The Ising ferromagnet in a field on the checkerboard lattice, from its Lee–Yang zeros

The infinite checkerboard lattice has sites A and B in each cell (r₁,r₂). The bonds are A–A(1,0), A–B, A–B(1,0), A–B(0,−1), A–B(1,−1), B–B(0,1) and their translates, where a bare letter means cell 0. Relative to all spins up, each bond of unlike spins has weight u = e^(−2βJ) = 2/3, and each down spin z = e^(−2βh) = 1/2. Bound p = lim (ln Z)/N per site.

Bounds, including that on the zeros' angle, are rounded outwards (lower ones down, upper ones up). Gaps come from the printed numbers.

By Lee and Yang all zeros lie at z = e^(iθ), so p is the mean of g(x) = ½ ln(1/4 + (1/2)x) over x = 2 − 2cos θ in [0, 4], and g's derivatives alternate in sign. The cluster expansion p = Σ bₖzᵏ gives cₖ = ⟨cos kθ⟩ = −k bₖ, and then ⟨x⟩ = 2 − 2c₁, ⟨x²⟩ = 6 − 8c₁ + 2c₂, and so on.

A cell has two sites of coordination 6, six bonds, four triangles and four four-rings. Expanding the density of down spins on Weitz's tree of self-avoiding walks gives:
b₁ = u⁶, so c₁ = −64/729
b₂ = 3u¹⁰ − (7/2)u¹², so c₂ ≈ −0.05010
b₃ = 2u¹² + 9u¹⁴ − 30u¹⁶ + (58/3)u¹⁸, so c₃ ≈ −0.04096
b₄ = (1/2)u¹² + (37/2)u¹⁶ − u¹⁸ − 177u²⁰ + 289u²² − (521/4)u²⁴, so c₄ ≈ −0.03601
b₅ = 6u¹⁶ + 5u¹⁸ + 96u²⁰ − 319u²² − 572u²⁴ + 2625u²⁶ − 2822u²⁸ + (4906/5)u³⁰, so c₅ ≈ −0.03040
b₆ = 8u¹⁸ + 51u²⁰ − 18u²² + 271u²⁴ − 3087u²⁶ + (4677/2)u²⁸ + 15382u³⁰ − 35025u³² + 28020u³⁴ − (23822/3)u³⁶, so c₆ ≈ −0.02788
The next cₖ are about −0.0260, −0.0244.

For k = 0, 1, …, the moments mₖ = ⟨xᵏ⟩ begin 1, 1586/729, 3508646/531441, then about 22.1145, 77.6105, 279.876. The means of (4 − x)xᵏ begin 1330/729, 1116130/531441, then about 4.29406, 10.8475, 30.5662. These means, and the rules and series below, use the unrounded cₖ.

A Gauss, Radau or Lobatto rule replaces the spectrum by a few weighted nodes with the same moments up to order K, fixing none, one or both ends of x's range as nodes. The others are the roots of a polynomial that is orthogonal under the weight which vanishes at those ends. The rule integrates a Hermite interpolant of g, whose remainder has one sign, so rules with a node at 0 give lower bounds and the others upper bounds.
K = 1: Lobatto gives (665/1458) g(0) + (793/1458) g(4) ≈ −0.3161 + 0.2205, so p ≥ −0.096.
   Gauss gives g(1586/729), so p ≤ 0.146.
K = 2: Radau gives 0.2831 g(0) + 0.71691 g(3.0347) ≈ −0.1962 + 0.2041, so p ≥ 0.007.
   Radau gives 0.6404 g(1.151) + 0.3596 g(4) ≈ −0.061 + 0.146, so p ≤ 0.085.
K = 3: Lobatto gives 0.1993 g(0) + 0.5253 g(2.045) + 0.2754 g(4) ≈ −0.1381 + 0.0633 + 0.1117, so p ≥ 0.036.
   Gauss, from the roots of x² − 4.14719x + 2.42042, gives 0.4628 g(0.7027) + 0.5372 g(3.444) ≈ −0.1177 + 0.1824, so p ≤ 0.065.
K = 4: Radau, from the roots of x² − 5.0501x + 5.1605, gives 0.1503 g(0) + 0.4112 g(1.423) + 0.43848 g(3.6275) ≈ −0.1042 − 0.0081 + 0.1588, so p ≥ 0.046.
   Radau, from the roots of x² − 3.1466x + 1.2686, gives 0.3582 g(0.4748) + 0.4229 g(2.672) + 0.2189 g(4) ≈ −0.129 + 0.098 + 0.089, so p ≤ 0.058.

Gaps are relative to the last row's midpoint, p ≈ 0.0527.
K | p ≥ | p ≤ | gap/p
5 | 0.0502 | 0.0548 | 8.7%
6 | 0.0516 | 0.0536 | 3.8%
7 | 0.05227 | 0.05311 | 1.6%
8 | 0.05253 | 0.05291 | 0.72%
These rules and 8 exact moments took 2 s. Up to K = 1 the lower rules don't beat the trivial p ≥ 0. The cluster expansion begins with about 0.04390 + 0.006262 + 0.001707 + 0.0005627 ≈ 0.05243. Over a range of z, until the bounds grow wide, K = 8 gives:
z | p ≥ | p ≤
1/10 | 0.009044 | 0.009045
1/4 | 0.023768 | 0.023770
1/2 | 0.05253 | 0.05291
3/4 | 0.084 | 0.097

The magnetization is M = ⟨(3/4)/(1/4 + (1/2)x)⟩. That function's derivatives have the opposite signs, so the K = 8 rules swap sides and give 0.8660 ≤ M ≤ 0.8726. The lowest node of the upper rule for p, x = 0.1689, proves that zeros come within 0.414 radians of z = 1.